Two-sided bounds for a Dirac particle in the soft-core Coulomb potential

In the continuum in two dimensions (ħ = c = 1, unit mass), the radial Dirac equations are G′ + κG/r = (1 + E − V)F and F′ − κF/r = (1 − E + V)G, with V = −0.4/√(r² + 4). Bound the lowest level above −1 for κ = −1/2, κ = −3/2 and κ = 1/2. Errors are relative to the binding energy 1 − E.

Bounds are rounded outwards (lower ones down, upper ones up). Errors come from the printed numbers.

Eliminating F shows that Q = ∫[(G′ + κG/r)²/(1 + E − V) + (1 − E + V)G²] dr vanishes on an eigenfunction. Its denominator is positive for E > −1, as V ≤ 0. Completing the square with any guess y(r) for −F/G gives Q ≥ ∫(1 + y²)(L − E)G² dr, where L = V + (1 − y² + y′ − 2κy/r)/(1 + y²). So E ≥ inf L. Since Q falls as E rises, any G with Q < 0 at a trial energy under 1 puts a level below it (Talman's minimax). Averages are taken in G². From a simple start, and with coefficients from convex optimization, each step adds the term that does best and can be rounded and proved in interval arithmetic, with near ties going to the shorter formula. A few of the others, picked by rank, are compared with it, using unrounded and uncertified optima. The tables give L at a few radii, the lower bound's error, and the time to round and prove it. Errors are measured from the middle of a validated node count's interval.

Take κ = −1/2. As V ≥ −0.4/r, E ≥ √(1 − (0.4/0.5)²) ≥ 0.600 (400%).
1. With y = 0.13, L = V + (0.9831 + 0.13/r)/1.0169 ≥ 0.889, tightest at r ≈ 1.9.
2. Adding e^(−0.5r) removes 90% of the error. That gain would be 96% as large with r e^(−0.2r) and 53% with r e^(−2r). With y = 0.16 − 0.16e^(−0.5r), y′ + y/r = 0.16/r + 0.08(r − 2)e^(−0.5r)/r and L ≥ 0.9169, tightest at r ≈ 2.8.
3. Adding e^(−2r) removes 71% of the error. That gain would be 97% as large with r/√(1 + r²) and 81% with r/√(0.25 + r²). With y = 0.16 − 0.1753e^(−0.5r) + 0.0161e^(−2r), y′ + y/r = 0.16/r + 0.08765(r − 2)e^(−0.5r)/r + 0.0161(1/r − 2)e^(−2r) and L ≥ 0.91911, tightest at r ≈ 0.27, 1.4 and 3.5.
4. Adding 1/(2 + r) removes 78% of the error. That gain would be 93% as large with r/(25 + r²) and 15% with r/(4 + r²). With y = 0.2 − 0.08e^(−0.5r) + 0.0296e^(−2r) − 0.2974/(2 + r), y′ + y/r = 0.2/r + 0.04(r − 2)e^(−0.5r)/r + 0.0296(1/r − 2)e^(−2r) − 0.5948/(r(2 + r)²) and L ≥ 0.9198, tightest at r ≈ 1.6 and 5.4.
A node count gives 0.91999676 < E < 0.91999677.
step | L(0.4) | L(1.5) | L(3.2) | L(5.8) | L(10) | error | time
1 | 1.0902 | 0.8920 | 0.9007 | 0.9236 | 0.9403 | 39% | 20 ms
2 | 0.9401 | 0.9193 | 0.9171 | 0.9199 | 0.9275 | 3.9% | 0.1 s
3 | 0.91926 | 0.91915 | 0.91913 | 0.92065 | 0.92764 | 1.1% | 0.2 s
4 | 0.92017 | 0.91981 | 0.92005 | 0.91982 | 0.92078 | 0.25% | 0.2 s
G = √r e^(−0.25r) has ⟨V⟩ ≈ −0.107772 and ⟨0.25²/(1.9231 − V)⟩ ≈ 0.030791, whose sum is below −0.0769, so E ≤ 0.9231 (3.9%). G = √r e^(−0.354√(r² + 9)) has ⟨V⟩ ≈ −0.111291677 and ⟨(0.354r/√(9 + r²))²/(1.9200021 − V)⟩ ≈ 0.031293756, whose sum is below −0.0799979, so E ≤ 0.9200021 (0.0067%). The Schrödinger equation gives about 0.920142, rest mass included, which these bounds exclude even without the node count.

Take κ = −3/2. As V ≥ −0.4/r, E ≥ √(1 − (0.4/1.5)²) ≥ 0.9637 (22%).
1. With y = 0.12, L = V + (0.9856 + 0.36/r)/1.0144 ≥ 0.9673, tightest at r ≈ 6.9.
2. Adding r/√(25 + r²) removes 86% of the error. That gain would be 92% as large with r/(1 + r²). With y = 0.06 + 0.0604r/√(25 + r²), y′ + 3y/r = 0.18/r + 0.0604(100 + 3r²)/(25 + r²)^(3/2) and L ≥ 0.96991, tightest at r ≈ 3.9 and 12.
3. Adding r/√(4 + r²) removes 75% of the error. That gain would be 78% as large with e^(−r). The constant drops out. With y = 0.047r/√(25 + r²) + 0.0716r/√(4 + r²), y′ + 3y/r = 0.047(100 + 3r²)/(25 + r²)^(3/2) + 0.0716(16 + 3r²)/(4 + r²)^(3/2) and L ≥ 0.97024, tightest at r ≈ 3.2 and 9.8.
A node count gives 0.97034876 < E < 0.97034877.
step | L(2) | L(4.8) | L(8.3) | L(13) | L(20) | error | time
1 | 1.0076 | 0.9686 | 0.9675 | 0.9685 | 0.9695 | 10% | 30 ms
2 | 0.97750 | 0.97003 | 0.97001 | 0.96991 | 0.97007 | 1.5% | 80 ms
3 | 0.97109 | 0.97037 | 0.97026 | 0.97031 | 0.97062 | 0.37% | 0.1 s
G = r^(3/2) e^(−0.21r) has ⟨V⟩ ≈ −0.0512631 and ⟨0.21²/(1.97056 − V)⟩ ≈ 0.0218157, whose sum is below −0.02944, so E ≤ 0.97056 (0.71%). G = r^(3/2) e^(−0.236√(r² + 9)) has ⟨V⟩ ≈ −0.052818037 and ⟨(0.236r/√(9 + r²))²/(1.9703509 − V)⟩ ≈ 0.023168882, whose sum is below −0.0296491, so E ≤ 0.9703509 (0.0072%).

Take κ = 1/2.
1. With y = −0.92/r + 0.11, y′ − y/r = 1.84/r² − 0.11/r and L ≥ 0.9657, tightest at r ≈ 6.0.
2. Adding r/(1 + r²) removes 94% of the error. That gain would be 97% as large with 1/(0.5 + r). With y = −0.9/r + 0.124 − 0.1786r/(1 + r²), y′ − y/r = 1.8/r² − 0.124/r + 0.3572r²/(1 + r²)² and L ≥ 0.9693, tightest at r ≈ 7.4.
3. Adding e^(−0.2r) removes 64% of the error. That gain would be 91% as large with r/(4 + r²). With y = −0.921/r + 0.12324 − 0.137r/(1 + r²) − 0.01059e^(−0.2r), y′ − y/r = 1.842/r² − 0.12324/r + 0.274r²/(1 + r²)² + 0.002118(5 + r)e^(−0.2r)/r and L ≥ 0.969441, tightest at r ≈ 1.4, 5.0 and 14.
A node count gives 0.96952099 < E < 0.96952100.
step | L(2) | L(4.5) | L(8) | L(13) | L(20) | error | time
1 | 1.0011 | 0.9669 | 0.9664 | 0.9689 | 0.9710 | 13% | 80 ms
2 | 0.97018 | 0.96956 | 0.96931 | 0.96941 | 0.96951 | 0.73% | 0.3 s
3 | 0.969879 | 0.969454 | 0.969475 | 0.969445 | 0.969479 | 0.26% | 0.5 s
G = r^(3/2) e^(−0.22r) has ⟨V⟩ ≈ −0.0533654 and ⟨(2/r − 0.22)²/(1.96969 − V)⟩ ≈ 0.0230546, whose sum is below −0.03031, so E ≤ 0.96969 (0.55%). G = r^1.68 e^(−0.249r) has ⟨V⟩ ≈ −0.054224764 and ⟨(2.18/r − 0.249)²/(1.9695254 − V)⟩ ≈ 0.023750143, whose sum is below −0.0304746, so E ≤ 0.9695254 (0.014%).

Without the node counts, the best bounds above put E(−3/2) − E(−1/2) between 0.05023 and 0.05056, and E(1/2) − E(−3/2) between −0.00091 and −0.00071, which fixes the sign of this spin–orbit splitting.